Temple's bound with a proved gap for an 11-site piece of the triangular lattice in the Hubbard model

The sites, with one orbital each, lie on a triangular grid:

 1   2
   3   4       5
 6   7   8   9
      10  11

The 18 nearest-neighbour bonds are 1–2–3–4, 6–7–8–9, 10–11, 1–3, 2–4, 3–6, 3–7, 4–7, 4–8, 5–9, 7–10, 8–10, 8–11 and 9–11. The Hamiltonian is H = −t Σ hᵢⱼ + U Σ nᵢ↑nᵢ↓, where hᵢⱼ = Σσ (c†ᵢσ cⱼσ + h.c.) hops along a bond. Here t = 1 and U = 2, so energies are in units of t.

With five electrons and total spin 1/2, this finite lattice model has 5,445 multiplets, with energies E₀ ≤ E₁ ≤ …. We bound E₀ from both sides, using only products of the Hamiltonian with vectors.

Bounds are rounded outwards: lower ones (including Temple's ρ) down, and upper ones (the mean energies) up. Differences and percentages come from the printed numbers.

Temple's inequality says that a state with mean energy m and variance σ² gives E₀ ≥ m − σ²/(ρ − m), provided that m < ρ ≤ E₁. It follows from ⟨(H − E₀)(H − ρ)⟩ ≥ 0. A Ritz value for E₁ is an upper bound, so it can't serve as ρ. But the repulsion is positive, so no level Eⱼ falls as U grows, and at U = 0 all are known. The one-electron levels are −3.7929, −2.4955, −1.1709, −0.6180, −0.2529, 0.4377, 0.8921, 1.3558, 1.6180, 1.9142 and 2.1123. Listing their occupations from the lowest up, the free doublets begin:

level | occupations | energy
E₀ | 221 | −13.7477
E₁ | 2201 | −13.1948
E₂ | 22001 | −12.8297
E₃ | 212 | −12.4231
E₄ | 220001 | −12.1391
E₅–E₆ | 2111 | −11.8702

The free E₁ gives ρ = −13.195, but at U = 2 the best trial state has m = −12.786140, which is above it. So start from E₃ ≥ −12.424 and raise U in steps, with the start and the steps planned from the numerical low spectrum up to the final U. Eⱼ ≥ x means that at most j levels lie below x, so finding i of them in a window under x leaves at most j − i below the window, there and at all larger U. Residuals verify each value to 10⁻⁴ (0.06 s in all, without the planning).

U | known | eigenvalues found below that | conclusion
0.7 | E₃ ≥ −12.424 | −12.4348 | E₂ ≥ −12.435
1.6 | E₂ ≥ −12.435 | −12.4476 | E₁ ≥ −12.448

So ρ = −12.448 is valid at U = 2, whereas such a chain from E₂ is estimated to end near −12.84. The trial states are Lanczos vectors grown from the free ground doublet, which has Σ⟨nᵢ↑nᵢ↓⟩ = 0.0320 + 0.0624 + 0.1021 + 0.0341 + 0.0043 + 0.0135 + 0.0771 + 0.0916 + 0.0657 + 0.0410 + 0.0597 = 0.5835, and so m ≈ −13.7477 + 2×0.5835. The tridiagonal matrix begins with −12.58, −3.99, −2.98, 0.12, −2.49 on its diagonal and 1.26, 2.62, 5.34, 5.78 beside it. Lehmann's bound is Temple's for the vector of the same Krylov space that makes it highest. Widths are shares of the 0.205 that m gains in all.

Lanczos steps | m ≥ E₀ | σ² | ρ − m | Temple | width | Lehmann | width
0 | −12.5808 | 1.58 | 0.1328 | −24.5 | 5814% | −24.5 | 5814%
1 | −12.761 | 0.139 | 0.313 | −13.21 | 219% | −13.17 | 200%
2 | −12.776 | 0.0482 | 0.328 | −12.93 | 75% | −12.89 | 56%
3 | −12.7813 | 0.0169 | 0.3333 | −12.833 | 25% | −12.815 | 16%
4 | −12.7838 | 0.00835 | 0.3358 | −12.809 | 12% | −12.798 | 6.9%
6 | −12.7854 | 0.00184 | 0.3374 | −12.7909 | 2.7% | −12.7883 | 1.4%
8 | −12.78582 | 0.000594 | 0.33782 | −12.7876 | 0.87% | −12.78657 | 0.37%
10 | −12.78600 | 0.000450 | 0.33800 | −12.7874 | 0.68% | −12.78631 | 0.15%
12 | −12.786107 | 0.000151 | 0.338107 | −12.78656 | 0.22% | −12.78622 | 0.055%
15 | −12.786140 | 0.000018 | 0.338140 | −12.786194 | 0.026% | −12.786161 | 0.010%

Taking E₀ ≈ −12.786140, after one step the upper bound is off by 0.025 and Temple's by 0.42. The inequality allows the admixed states to sit at ρ, 0.338 above E₀, while their typical excitation energy σ²/(m − E₀) is 0.139/0.025 ≈ 5.6. The numerical E₁ ≈ −12.297 in place of ρ would narrow Temple's last bracket by a factor of 1.45. Temple's last bound is −12.786194, and Lehmann's best gives −12.786161 ≤ E₀ ≤ −12.786140. This doublet is nondegenerate, with the next at least 0.338140 higher.